Local energies for two electrons on an open chain of five sites

The bonds ⟨ij⟩ are 1–2, 2–3, 3–4, 4–5. An up and a down electron hop with amplitude −t, and have energy U on the same site and V on bonded sites. Enclose the lowest eigenvalue E₀ for
  (a) t = 3; U = 3; V = −4
  (b) t = 1; U = 2; V = 3
  (c) t = 1; U = 4; V = 0

Bounds are rounded outwards (lower ones down, upper ones up). Percentages come from the rounded numbers as printed.

(a) Let ψ depend on the particles' sites, in the order named. No off-diagonal element is positive, so by Perron–Frobenius some ground state is nonnegative and has every symmetry. Up to the site permutation (1 5)(2 4), and exchanging the electrons, the amplitudes (with their weights) are ψ₁ on [1,1] (2), ψ₂ on [1,2] (4), ψ₃ on [1,3] (4), ψ₄ on [1,4] (4), ψ₅ on [1,5] (2), ψ₆ on [2,2] (2), ψ₇ on [2,3] (4), ψ₈ on [2,4] (2), ψ₉ on [3,3] (1). The weight w counts the configurations that share an amplitude. H is symmetric for the squared norm Σ wψ², and ⟨H⟩ = Σ wψ(Hψ)/Σ wψ². On the amplitudes, H acts as
  (Hψ)₁ = 3ψ₁ − 6ψ₂
  (Hψ)₂ = −3ψ₁ − 4ψ₂ − 3ψ₃ − 3ψ₆
  (Hψ)₃ = −3ψ₂ − 3ψ₄ − 3ψ₇
  (Hψ)₄ = −3ψ₃ − 3ψ₅ − 3ψ₈
  (Hψ)₅ = −6ψ₄
  (Hψ)₆ = −6ψ₂ + 3ψ₆ − 6ψ₇
  (Hψ)₇ = −3ψ₃ − 3ψ₆ − 4ψ₇ − 3ψ₈ − 3ψ₉
  (Hψ)₈ = −6ψ₄ − 6ψ₇
  (Hψ)₉ = −12ψ₇ + 3ψ₉
The row sums are −3, −13, −9, −9, −6, −9, −16, −12, −9, so E₀ ≥ −16 (Gershgorin).

For any positive ψ, the lowest level is a weighted average of the entry-by-entry ratios Hψ/ψ, as the overlap of ψ with that nonnegative ground state shows. So the least ratio is a lower bound (Barta), while ⟨H⟩ is an upper bound. ψ = (2, 4, 3, 2, 1, 4, 6, 4, 5) gives Hψ = (−18, −43, −36, −24, −12, −48, −72, −48, −57), with ratios −9, −10.75, −12, −12, −12, −12, −12, −12, −11.4. The least gives E₀ ≥ −12, and ⟨H⟩ = (−72 − 688 − 432 − 192 − 24 − 384 − 1728 − 384 − 285)/(8 + 64 + 36 + 16 + 2 + 32 + 144 + 32 + 25) = −4189/359 ≤ −11.6685.

ψ = (16, 39, 36, 26, 14, 47, 76, 52, 62) gives Hψ = (−186, −453, −423, −306, −156, −549, −895, −612, −726), with ratios of about −11.625, −11.62, −11.75, −11.77, −11.14, −11.68, −11.78, −11.77, −11.71. The least gives E₀ ≥ −895/76 ≥ −11.7764, and ⟨H⟩ = (−5952 − 70668 − 60912 − 31824 − 4368 − 51606 − 272080 − 63648 − 45012)/(512 + 6084 + 5184 + 2704 + 392 + 4418 + 23104 + 5408 + 3844) ≤ −11.7341.

Hence −11.7764 ≤ E₀ ≤ −11.7341, a gap of 0.55% of the trial energy's depth below the best unsymmetrized configuration (at −4). Numerically (uncertified) E₀ ≈ −11.7350, so the lower bound has 98% of the slack.

(b) Now
  (Hψ)₁ = 2ψ₁ − 2ψ₂
  (Hψ)₂ = −ψ₁ + 3ψ₂ − ψ₃ − ψ₆
  (Hψ)₃ = −ψ₂ − ψ₄ − ψ₇
  (Hψ)₄ = −ψ₃ − ψ₅ − ψ₈
  (Hψ)₅ = −2ψ₄
  (Hψ)₆ = −2ψ₂ + 2ψ₆ − 2ψ₇
  (Hψ)₇ = −ψ₃ − ψ₆ + 3ψ₇ − ψ₈ − ψ₉
  (Hψ)₈ = −2ψ₄ − 2ψ₇
  (Hψ)₉ = −4ψ₇ + 2ψ₉
The row sums are 0, 0, −3, −3, −2, −2, −1, −4, −2, so E₀ ≥ −4.

ψ = (1, 2, 4, 5, 4, 3, 3, 6, 3) gives Hψ = (−2, −2, −10, −14, −10, −4, −7, −16, −6), with ratios of about −2, −1, −2.5, −2.8, −2.5, −1.33, −2.33, −2.67, −2. The least gives E₀ ≥ −14/5 = −2.8, and ⟨H⟩ = (−4 − 16 − 160 − 280 − 80 − 24 − 84 − 192 − 18)/(2 + 16 + 64 + 100 + 32 + 18 + 36 + 72 + 9) = −858/349 ≤ −2.4584.

ψ = (2, 4, 10, 15, 12, 5, 7, 17, 7) gives Hψ = (−4, −5, −26, −39, −30, −12, −18, −44, −14), with ratios of about −2, −1.25, −2.6, −2.6, −2.5, −2.4, −2.57, −2.59, −2. The least gives E₀ ≥ −13/5 = −2.6, and ⟨H⟩ = (−16 − 80 − 1040 − 2340 − 720 − 120 − 504 − 1496 − 98)/(8 + 64 + 400 + 900 + 288 + 50 + 196 + 578 + 49) = −6414/2533 ≤ −2.5321.

Hence −2.6 ≤ E₀ ≤ −2.5321, a gap of 2.7% of the trial energy's depth below the best unsymmetrized configuration (at 0). Numerically E₀ ≈ −2.5459, so the lower bound has 80% of the slack.

(c) Now
  (Hψ)₁ = 4ψ₁ − 2ψ₂
  (Hψ)₂ = −ψ₁ − ψ₃ − ψ₆
  (Hψ)₃ = −ψ₂ − ψ₄ − ψ₇
  (Hψ)₄ = −ψ₃ − ψ₅ − ψ₈
  (Hψ)₅ = −2ψ₄
  (Hψ)₆ = −2ψ₂ + 4ψ₆ − 2ψ₇
  (Hψ)₇ = −ψ₃ − ψ₆ − ψ₈ − ψ₉
  (Hψ)₈ = −2ψ₄ − 2ψ₇
  (Hψ)₉ = −4ψ₇ + 4ψ₉
The row sums are 2, −3, −3, −3, −2, 0, −4, −4, 0, so E₀ ≥ −4.

ψ = (1, 3, 4, 4, 3, 3, 5, 6, 3) gives Hψ = (−2, −8, −12, −13, −8, −4, −16, −18, −8), with ratios of about −2, −2.67, −3, −3.25, −2.67, −1.33, −3.2, −3, −2.67. The least gives E₀ ≥ −13/4 = −3.25, and ⟨H⟩ = (−4 − 96 − 192 − 208 − 48 − 24 − 320 − 216 − 24)/(2 + 36 + 64 + 64 + 18 + 18 + 100 + 72 + 9) = −1132/383 ≤ −2.9556.

ψ = (2, 7, 11, 12, 8, 6, 14, 17, 8) gives Hψ = (−6, −19, −33, −36, −24, −18, −42, −52, −24), with ratios of about −3, −2.71, −3, −3, −3, −3, −3, −3.06, −3. The least gives E₀ ≥ −52/17 ≥ −3.0589, and ⟨H⟩ = (−24 − 532 − 1452 − 1728 − 384 − 216 − 2352 − 1768 − 192)/(8 + 196 + 484 + 576 + 128 + 72 + 784 + 578 + 64) = −4324/1445 ≤ −2.9923.

Hence −3.0589 ≤ E₀ ≤ −2.9923, a gap of 2.2% of the trial energy's depth below the best unsymmetrized configuration (at 0). Numerically E₀ ≈ −2.9952, so the lower bound has 96% of the slack.